Three lower bounds compared for a quartic single well

(a) A particle on the line has H = −d²/dx² + V with V = x⁴/2 − x³/5 + 4x (ħ²/2m = 1). E₀ is its lowest energy. Bound E₀ by a solvable potential, by a factorization and by Temple's inequality.
(b) As in (a), with V = 2x⁴ − x³/5 + 4x.

Bounds are rounded outwards (lower ones down, upper ones up), and energy variances are rounded up. Gaps, percentages and ratios of misses come from the rounded numbers as printed.

(a) The harmonic potential V₀ = 16x²/9 + 32x/9 has levels eₙ = (4/3)(2n + 1) − 16/9. Since
  V − V₀ + 7/4 = x⁴/2 − x³/5 − 16x²/9 + 4x/9 + 7/4 = (1/2)(x² − x/5 − 11/6)² + (8/225)(x + 35/32)² + 31/1152 ≥ 0
min–max gives E₀ ≥ −4/9 − 7/4 = −79/36.

For real W(x), integrating ‖ψ′ + Wψ‖² by parts gives H = A†A + U, with A = d/dx + W and U = V + W′ − W². As A†A ≥ 0, E₀ ≥ inf U, and a number lies under U if the difference can be written with no negative term. With W = bx² + a, U = (1/2 − b²)x⁴ − x³/5 − 2abx² + (2b + 4)x − a², and inf U is largest near a = 0.704 and b = −0.701. For W = 2/3 − 2x²/3,
  W′ = −4x/3 and W² = 4x⁴/9 − 8x²/9 + 4/9
  U = x⁴/18 − x³/5 + 8x²/9 + 8x/3 − 4/9
  U + 2 = x⁴/18 − x³/5 + 8x²/9 + 8x/3 + 14/9 = (x + 1)²[(1/18)(x − 14/5)² + 74/75] + (1/30)(x + 2)² ≥ 0
so E₀ ≥ −2.

Let E₁ be the next level. With the same comparison to V₀ = 16x²/9 + 32x/9, min–max gives E₁ ≥ 20/9 − 7/4 = 17/36 > 2/5. If E₁ ≥ ρ, then (H − E₀)(H − ρ) ≥ 0, so a state of mean energy η < ρ and variance σ² gives Temple's bounds η − σ²/(ρ − η) ≤ E₀ ≤ η.

For ψ = φ = e^(−(x + 1)²), (H + 1)ψ = (x⁴/2 − x³/5 − 4x² − 4x − 1)φ. Averaging over the normalized φ², x is Gaussian with mean −1 and variance 1/4, so ⟨x⟩ = −1, ⟨x²⟩ = 5/4, ⟨x³⟩ = −7/4, ⟨x⁴⟩ = 43/16, ⟨x⁵⟩ = −71/16, ⟨x⁶⟩ = 499/64, ⟨x⁷⟩ = −925/64 and ⟨x⁸⟩ = 7193/256. Then
  (ψ, (H + 1)ψ) = ⟨x⁴/2 − x³/5 − 4x² − 4x − 1⟩ = 43/32 + 7/20 − 5 + 4 − 1 = −49/160
  ‖(H + 1)ψ‖² = ⟨x⁸/4 − x⁷/5 − 99x⁶/25 − 12x⁵/5 + 83x⁴/5 + 162x³/5 + 24x² + 8x + 1⟩ = 7193/1024 + 185/64 − 49401/1600 + 213/20 + 3569/80 − 567/10 + 30 − 8 + 1 = 15409/25600
so η = −1 − 49/160 = −209/160 and σ² = 15409/25600 − (49/160)² = 813/1600. Thus E₀ ≥ −209/160 − (813/1600)/(2/5 + 209/160) = −4671/2912 > −1.605.

So −1.605 ≤ E₀ ≤ −1.306, a gap of 14% of the zero-point energy (2.08). Numerically (uncertified) E₀ ≈ −1.3439. On the same scale the lower bounds −2.195, −2.000 and −1.605 miss it by 41%, 32% and 13%, and the upper by 1.8%. Here Temple's inequality comes 0.6561/0.2611 ≈ 2.5 times closer than the factorization.

(b) The harmonic potential V₀ = 25x²/9 + 100x/27 has levels eₙ = (5/3)(2n + 1) − 100/81. Since
  V − V₀ + 55/48 = 2x⁴ − x³/5 − 25x²/9 + 8x/27 + 55/48 = (x + 5/6)²[2(x − 53/60)² + 161/1800] + 13x²/180 ≥ 0
min–max gives E₀ ≥ 35/81 − 55/48 = −925/1296.

With W = kx² + bx + a, U = (2 − k²)x⁴ − (2bk + 1/5)x³ − (2ak + b²)x² + (−2ab + 2k + 4)x + b − a², and inf U is largest near a = 0.975, b = 1.05 and k = −1.00. For W = −x² + 11x/10 + 1,
  W′ = 11/10 − 2x and W² = x⁴ − 11x³/5 − 79x²/100 + 11x/5 + 1
  U = x⁴ + 2x³ + 79x²/100 − x/5 + 1/10
  U − 1/15 = x⁴ + 2x³ + 79x²/100 − x/5 + 1/30 = (x² + x − 1/8)² + (1/25)(x + 5/8)² + 1/480 ≥ 0
so E₀ ≥ 1/15 > 0.066.

The harmonic potential V₀ = 361x²/100 + 361x/100 has levels eₙ = (19/10)(2n + 1) − 361/400. Since
  V − V₀ + 19/10 = 2x⁴ − x³/5 − 361x²/100 + 39x/100 + 19/10 = (x + 19/20)²[2(x − 1)² + 2/19] + 303x²/3800 ≥ 0
min–max gives E₁ ≥ 1919/400 − 19/10 = 1159/400 > 11/4.

For ψ = φ = e^(−5(x + 1/2)²/4), Hψ = (2x⁴ − x³/5 − 25x²/4 − 9x/4 + 15/16)φ. Averaging over the normalized φ², x is Gaussian with mean −1/2 and variance 1/5, so ⟨x⟩ = −1/2, ⟨x²⟩ = 9/20, ⟨x³⟩ = −17/40, ⟨x⁴⟩ = 193/400, ⟨x⁵⟩ = −93/160, ⟨x⁶⟩ = 1237/1600, ⟨x⁷⟩ = −3469/3200 and ⟨x⁸⟩ = 51981/32000. Then
  (ψ, Hψ) = ⟨2x⁴ − x³/5 − 25x²/4 − 9x/4 + 15/16⟩ = 193/200 + 17/200 − 45/16 + 9/8 + 15/16 = 3/10
  ‖Hψ‖² = ⟨4x⁸ − 4x⁷/5 − 624x⁶/25 − 13x⁵/2 + 3497x⁴/80 + 111x³/4 − 213x²/32 − 135x/32 + 225/256⟩ = 51981/8000 + 3469/4000 − 48243/2500 + 1209/320 + 674921/32000 − 1887/160 − 1917/640 + 135/64 + 225/256 = 11363/10000
so η = 3/10 and σ² = 11363/10000 − (3/10)² < 1.05. Thus E₀ ≥ 3/10 − 1.05/(11/4 − 3/10) = −9/70 > −0.129.

So 0.066 ≤ E₀ ≤ 0.300, a gap of 9.3% of the zero-point energy (2.52). Numerically (uncertified) E₀ ≈ 0.2326. On the same scale the lower bounds −0.714, 0.066 and −0.129 miss it by 38%, 6.6% and 14%, and the upper by 2.7%. Here the factorization comes 0.3616/0.1666 ≈ 2.2 times closer than Temple's inequality.